Saturation field of competing exchange on the square lattice with third-neighbour bonds, J = (−2, 1)

Spins 1/2 sit on the infinite square lattice with third-neighbour bonds. Its 2D cell has one site (A), and A(1,0) is A shifted by (1,0) cells. Each cell's four bonds form two symmetry classes:
class 1, J₁ = −2: A–A(1,0), A–A(0,1) (first neighbours, making a connected net)
class 2, J₂ = 1: A–A(2,0), A–A(0,2) (third neighbours, making separate nets)
H = Σ J Sᵢ·Sⱼ − h Σ Sᶻᵢ counts each bond once, with ħ = 1. Bound h*, the least h at which the fully polarized state is a ground state.

Bounds are rounded outwards (lower ones down, upper ones up), and a tiny safety margin can shift even round values. Gaps and percentages come from the printed bounds.

Let p₁, p₂ average the singlet projector Π = 1/4 − S·S by class, and n average ν = 1/2 − Sᶻ. A cell's energy exceeds the polarized state's by 4p₁ − 2p₂ + hn. Since 0 ≤ Πᵢⱼ ≤ νᵢ + νⱼ, and the antiferromagnetic couplings sum to 4 at A, h* ≤ 4.

A magnon is one flipped spin in a Bloch wave.

Each of these optimized states lies below the polarized one for h under its entry, by interval arithmetic.
state | h* ≥
one magnon, with Bloch phases (60°, 60°) per cell | 1.000
18 unentangled spins, repeated by (4,2) (3,−3), with n = 0.07 | 0.934
A search for compact bound states of two, three or four magnons found none that beats one magnon.

Spread the coefficients of 4p₁ − 2p₂ + hn over a cluster to make an operator W, perhaps with added terms whose weights cancel over equivalent places. If W ≥ 0, then summing its symmetry copies shows that no state lies below the polarized one, so h* ≤ h. Here are six of 50 clusters tried with tuned weights, each the best trade-off of bound and simplicity in its size range, except V, picked as a weaker contrast:
I, a triangle with two of its 16 neighbours: A, A(1,0), A(−1,0), A(2,0), A(−2,0)
II, a triangle with four of its 16 neighbours: A, A(1,0), A(−1,0), A(2,0), A(−2,0), A(3,0), A(−3,0)
III, A with its eight neighbours: A, A(1,0), A(−1,0), A(0,1), A(0,−1), A(2,0), A(−2,0), A(0,2), A(0,−2)
IV, a triangle with eight of its 16 neighbours: A, A(1,0), A(−1,0), A(0,1), A(0,−1), A(0,2), A(0,−2), A(2,0), A(−2,0), A(3,0), A(−3,0)
V, a class-2 square with four of its 20 neighbours and four further sites: A, A(2,0), A(2,2), A(0,2), A(1,0), A(0,1), A(2,1), A(1,2), A(1,−1), A(−1,1), A(3,1), A(1,3)
VI, A with its eight neighbours and four further sites: A, A(1,0), A(−1,0), A(0,1), A(0,−1), A(2,0), A(−2,0), A(0,2), A(0,−2), A(3,0), A(−3,0), A(0,3), A(0,−3)
The table has the best h at which a search by Newton's method certified each, to 0.001, with the number of free weights in brackets.
cluster | sites | equal weights | tuned weights | added pair terms | added three-site terms | gap relative to 1.000 | seconds
I | 5 | 1.924 | 1.565 (4) | 1.564 (8) | 1.562 (16) | 56% | 1
II | 7 | 2.013 | 1.449 (7) | 1.424 (19) | 1.415 (59) | 42% | 3
III | 9 | 1.958 | 1.344 (4) | 1.336 (8) | 1.315 (16) | 32% | 8
IV | 11 | 2.055 | 1.328 (13) | 1.297 (39) | not run | 30% | 14
V | 12 | 4.001 | 1.556 (4) | 1.497 (14) | not run | 50% | 36
VI | 13 | 2.213 | 1.313 (7) | 1.288 (19) | not run | 29% | 40

At h = 1.32, number the sites of VI from 1 to 13 and share out these weights evenly:
Π, class 1, total 4: 2.341 over 1–2, 1–3, 1–4, 1–5; 1.38 over 2–6, 3–7, 4–8, 5–9; 0.279 over 6–10, 7–11, 8–12, 9–13
Π, class 2, total −2: −1.213 over 1–6, 1–7, 1–8, 1–9; −0.508 over 2–3, 4–5; −0.279 over 2–10, 3–11, 4–12, 5–13
ν, total 1.32: 0.503 over 1; 0.272 over 2, 3, 4, 5; 0.437 over 6, 7, 8, 9; 0.108 over 10, 11, 12, 13
With 1 to 6 flipped spins, W's lowest levels are 0.0045, 0.0013, 0.0016, 0.015, 0.028, 0.054, and no other sector of flipped spins goes below the least of them. Interval Cholesky factorization proves W ≥ 0.0013 outside the polarized state, where it vanishes, so h* ≤ 1.32. The table's 1.313 comes from a separate certificate at that h, with the weights tuned to seven decimals.

The best upper bound is the table's entry for VI with added pair terms, whose certificate isn't printed. So 1.000 ≤ h* ≤ 1.288. Cluster VI closes 90% of the distance from 4 to 1.000. No state tried beats the single magnon's 1.000, but the bounds leave room for one.